A particle in a wavy disc with the harmonics 2 and 3

A hard wall follows (1.5ρ cos t, ρ sin t), with ρ = 1 − 0.1 cos 2t + 0.15 cos 3t. Bound the lowest eigenvalue λ of the continuum −∇² inside.

Bounds, including those on the sums u and v, are rounded outwards (lower ones down, upper ones up). Percentages come from the printed bounds.

The area is 1.524375π, so Faber–Krahn gives λ ≥ 3.793. In polar coordinates, these two sums solve −∇²ψ = k²ψ exactly, for k = 1.97 and 2.11:

u = J₀(1.97r) − 0.15 J₁(1.97r) cos θ + 0.36 J₂(1.97r) cos 2θ + 0.81 J₃(1.97r) cos 3θ + 0.41 J₄(1.97r) cos 4θ + 2.2 J₅(1.97r) cos 5θ
v = J₀(2.11r) − 0.11 J₁(2.11r) cos θ + 0.16 J₂(2.11r) cos 2θ + 0.67 J₃(2.11r) cos 3θ − 0.08 J₄(2.11r) cos 4θ + 0.89 J₅(2.11r) cos 5θ

Along the part of the wall that symmetry doesn't repeat, with each term rounded to three decimals and left out if that gives zero:

t | r, θ | u on the wall | v on the wall
0° | 1.575, 0.0° | −0.293 − 0.045 + 0.175 + 0.265 + 0.060 + 0.109 = 0.271 | −0.349 − 0.023 + 0.076 + 0.243 − 0.014 + 0.058 = −0.009
15° | 1.500, 10.1° | −0.245 − 0.052 + 0.164 + 0.210 + 0.039 + 0.056 = 0.172 | −0.311 − 0.030 + 0.073 + 0.195 − 0.009 + 0.030 = −0.052
30° | 1.322, 21.1° | −0.099 − 0.066 + 0.123 + 0.086 + 0.003 − 0.014 = 0.033 | −0.181 − 0.042 + 0.057 + 0.082 − 0.001 − 0.007 = −0.092
45° | 1.140, 33.7° | 0.086 − 0.069 + 0.056 − 0.026 − 0.015 − 0.026 = 0.006 | −0.048 + 0.027 − 0.026 + 0.004 − 0.014 = −0.057
60° | 1.031, 49.1° | 0.206 − 0.056 − 0.019 − 0.091 − 0.014 − 0.007 = 0.019 | 0.124 − 0.040 − 0.009 − 0.089 + 0.004 − 0.004 = −0.014
75° | 1.021, 68.1° | 0.218 − 0.032 − 0.092 − 0.096 + 0.001 + 0.015 = 0.014 | 0.136 − 0.023 − 0.045 − 0.094 + 0.008 = −0.018
90° | 1.100, 90.0° | 0.129 − 0.140 + 0.019 = 0.008 | 0.044 − 0.067 − 0.005 = −0.028
105° | 1.242, 111.9° | −0.021 + 0.029 − 0.114 + 0.152 + 0.001 − 0.037 = 0.010 | −0.106 + 0.019 − 0.053 + 0.146 − 0.020 = −0.014
120° | 1.375, 130.9° | −0.146 + 0.043 − 0.024 + 0.174 − 0.038 + 0.025 = 0.034 | −0.225 + 0.027 − 0.011 + 0.164 + 0.009 + 0.014 = −0.022
135° | 1.410, 146.3° | −0.176 + 0.052 + 0.066 + 0.042 − 0.030 + 0.067 = 0.021 | −0.251 + 0.032 + 0.030 + 0.039 + 0.007 + 0.036 = −0.107
150° | 1.322, 158.9° | −0.099 + 0.066 + 0.123 − 0.086 + 0.003 + 0.014 = 0.021 | −0.181 + 0.042 + 0.057 − 0.082 − 0.001 + 0.007 = −0.158
165° | 1.188, 169.9° | 0.034 + 0.079 + 0.142 − 0.131 + 0.018 − 0.020 = 0.122 | −0.052 + 0.054 + 0.067 − 0.126 − 0.005 − 0.011 = −0.073
180° | 1.125, 180.0° | 0.101 + 0.083 + 0.143 − 0.134 + 0.020 − 0.025 = 0.188 | 0.016 + 0.058 + 0.068 − 0.130 − 0.005 − 0.014 = −0.007

A fine grid with a bound on the second derivative proves u ≥ 0.0043 and v ≤ −0.0058 on the whole wall. As v(0) = 1, a nodal domain of v lies inside, so λ ≤ 2.11² = 4.4521. If u were negative somewhere inside, that nodal domain would have the level 1.97², and so by Faber–Krahn an area of at least 1.490π. For r ≤ 0.2, |Jₘ(x)| ≤ (x/2)ᵐ/m! gives u ≥ J₀(0.394) − 0.038 > 0. The remaining area 1.484375π is too small. So u is positive, and by Barta λ ≥ 1.97² = 3.8809. Linear programs for the coefficients, which must leave a margin for the gaps in the grid, give:

highest order | lower | upper | gap/upper | time
0 | 2.33 | 5.64 | 59% | 0.2 s
1 | 2.61 | 5.25 | 50% | 0.3 s
2 | 3.11 | 5.24 | 41% | 0.4 s
4 | 3.84 | 4.42 | 13% | 0.5 s
7 | 4.00 | 4.27 | 6.3% | 0.7 s
11 | 4.08 | 4.20 | 2.9% | 0.9 s
17 | 4.117 | 4.166 | 1.2% | 1.4 s

The best lower bound, 4.117, beats Faber–Krahn by 8.5%.